Casimir inequalities for the spin-½ Heisenberg ladder with unequal diagonals

Each cell n ∈ ℤ has spins aₙ and bₙ of length ½ (ħ = 1), and

H = Σₙ [4 (aₙ·aₙ₊₁ + bₙ·bₙ₊₁) + 3 aₙ·bₙ + 8 aₙ·bₙ₊₁ + 6 bₙ·aₙ₊₁].

Bound the ground-state energy per cell, e, in exact rationals by adding angular momenta.

Bounds and percentage ranges are rounded outwards (lower ends down, upper ends up). The gap and percentages come from the printed bounds.

Averaged over n, let x = ⟨aₙ·aₙ₊₁ + bₙ·bₙ₊₁⟩/2, y = ⟨aₙ·bₙ⟩, z = ⟨aₙ·bₙ₊₁⟩ and u = ⟨bₙ·aₙ₊₁⟩, so that e = 8x + 3y + 8z + 6u. A block here is two groups of spins, with one coupling inside each and one between them. The pairs in a group of total length A add up to [A(A + 1) − Σs(s + 1)]/2, and groups of lengths A ≥ B have a scalar product in [−B(A + 1), AB]. A block's lowest level, averaged over its images under the lattice's symmetries, is a linear inequality on the means, and a linear program combines these.

Single bonds give x ≥ −3/4, y ≥ −3/4, z ≥ −3/4 and u ≥ −3/4, so e ≥ −6 − 9/4 − 6 − 9/2 = −75/4 = −18.75.

Blocks of three spins:
- (a₁ + b₁ + b₂)² ≥ 3/4 (spin ½ or more) puts its three pairs' sum at or above (3/4 − 3×3/4)/2, so x + y + z ≥ −3/4 (the last optimum had −9/4).
- b₂·(a₁ + b₁) ≥ −½×(1 + 1), so x + z ≥ −1 (was −3/2).
- a₂·(a₁ + b₁) ≥ −½×(1 + 1), so x + u ≥ −1 (was −3/2).
- b₂·(a₁ + a₃) ≥ −½×(1 + 1), so z + u ≥ −1 (was −3/2).
Then e = 3(x + y + z) + 2(x + z) + 3(x + u) + 3(z + u) ≥ −9/4 − 2 − 3 − 3 = −41/4 = −10.25. An optimal point is x = −1/2, y = 1/4, z = −1/2, u = −1/2.

Blocks of up to four spins:
- (a₁ + b₁ + a₂)² ≥ 3/4 (spin ½ or more) puts its three pairs' sum at or above (3/4 − 3×3/4)/2, so x + y + u ≥ −3/4.
- b₂·(a₁ + b₁ + a₃) ≥ −½×(3/2 + 1), so x + z + u ≥ −5/4 (was −3/2).
Then e = (5/2)(x + y + z) + (1/2)(x + y + u) + 5(x + z + u) + (1/2)(z + u) ≥ −15/8 − 3/8 − 25/4 − 1/2 = −9. An optimal point is x = −1/4, y = 0, z = −1/2, u = −1/2.

Blocks of five spins:
- With a₂ + b₂ of length 0 or 1, 2 (a₂ + b₂)·(a₁ + b₁ + b₃) + 5 a₂·b₂ is at least 0 − 15/4 = −15/4 or −5 + 5/4 = −15/4, so 6x + 5y + 4z + 2u ≥ −15/4 (was −9/2).
Then e = (4/3)(x + y + z) + (1/3)(6x + 5y + 4z + 2u) + (14/3)(x + z + u) + (2/3)(z + u) ≥ −1 − 5/4 − 35/6 − 2/3 = −35/4 = −8.75. An optimal point is x = −1/4, y = 1/4, z = −3/4, u = −1/4. Such blocks of six gain nothing in x, y, z and u alone.

All two-group blocks of up to six among seven consecutive spins (ordered a₁, b₁, a₂, …), with 9 unknowns, stay at −35/4.

From above, take products of blocks in which two groups at full length are coupled to their least total spin. The projection theorem gives the moments, and a bond between blocks has their product. Periods of 1, 2, 3 and 4 cells were searched.
- Single spins, repeated every two cells: point a₁, b₁ up and a₂, b₂ down. Then x = −1/4, y = 1/4, z = −1/4 and u = −1/4, so e ≤ −19/4 = −4.75.
- Pairs, repeated every cell: couple a₁ with b₂ to a singlet, so that ⟨a₁·b₂⟩ = −3/4. Then x = 0, y = 0, z = −3/4 and u = 0, so e ≤ −6.
- Up to four spins: nothing lower was found.

Numerically, weighted clusters of 13 spins certify e ≥ −7.413 (7 s for the best cluster tried), and a matrix-product state of bond dimension 32 certifies e ≤ −7.269 (0.6 s). The gap between the rational bounds −35/4 and −6 is 2.75, about 38% of |e| ≈ 7.269. By the numerical bounds, the rational lower bound's own error is 48 to 54% of that gap.

The matrix-product state has x = −0.2543, y = 0.2106, z = −0.5215 and u = −0.2825 (uncertified). Its excess over −35/4 is the sum of each inequality's slack times its multiplier:

inequality | slack | multiplier | product
x + y + z ≥ −3/4 | 0.1848 | 4/3 | 0.2464
6x + 5y + 4z + 2u ≥ −15/4 | 0.6262 | 1/3 | 0.2087
x + z + u ≥ −5/4 | 0.1917 | 14/3 | 0.8946
z + u ≥ −1 | 0.1960 | 2/3 | 0.1307

These products, from the rounded means, add up to 1.4804.

With coupling J on the u bonds, e = 8x + 3y + 8z + Ju. Other blocks then matter too:
- With a₂ + b₂ of length 0 or 1, (a₂ + b₂)·(a₁ + b₁ + a₃ + b₃) + 3 a₂·b₂ is at least 0 − 9/4 = −9/4 or −3 + 3/4 = −9/4, so 4x + 3y + 2z + 2u ≥ −9/4.

J | optimal x, y, z, u | e ≥
0 to 8 | −1/4, 1/4, −3/4, −1/4 | −29/4 − (1/4)J
8 to 32 | −1/4, 1/4, −1/4, −3/4 | −13/4 − (3/4)J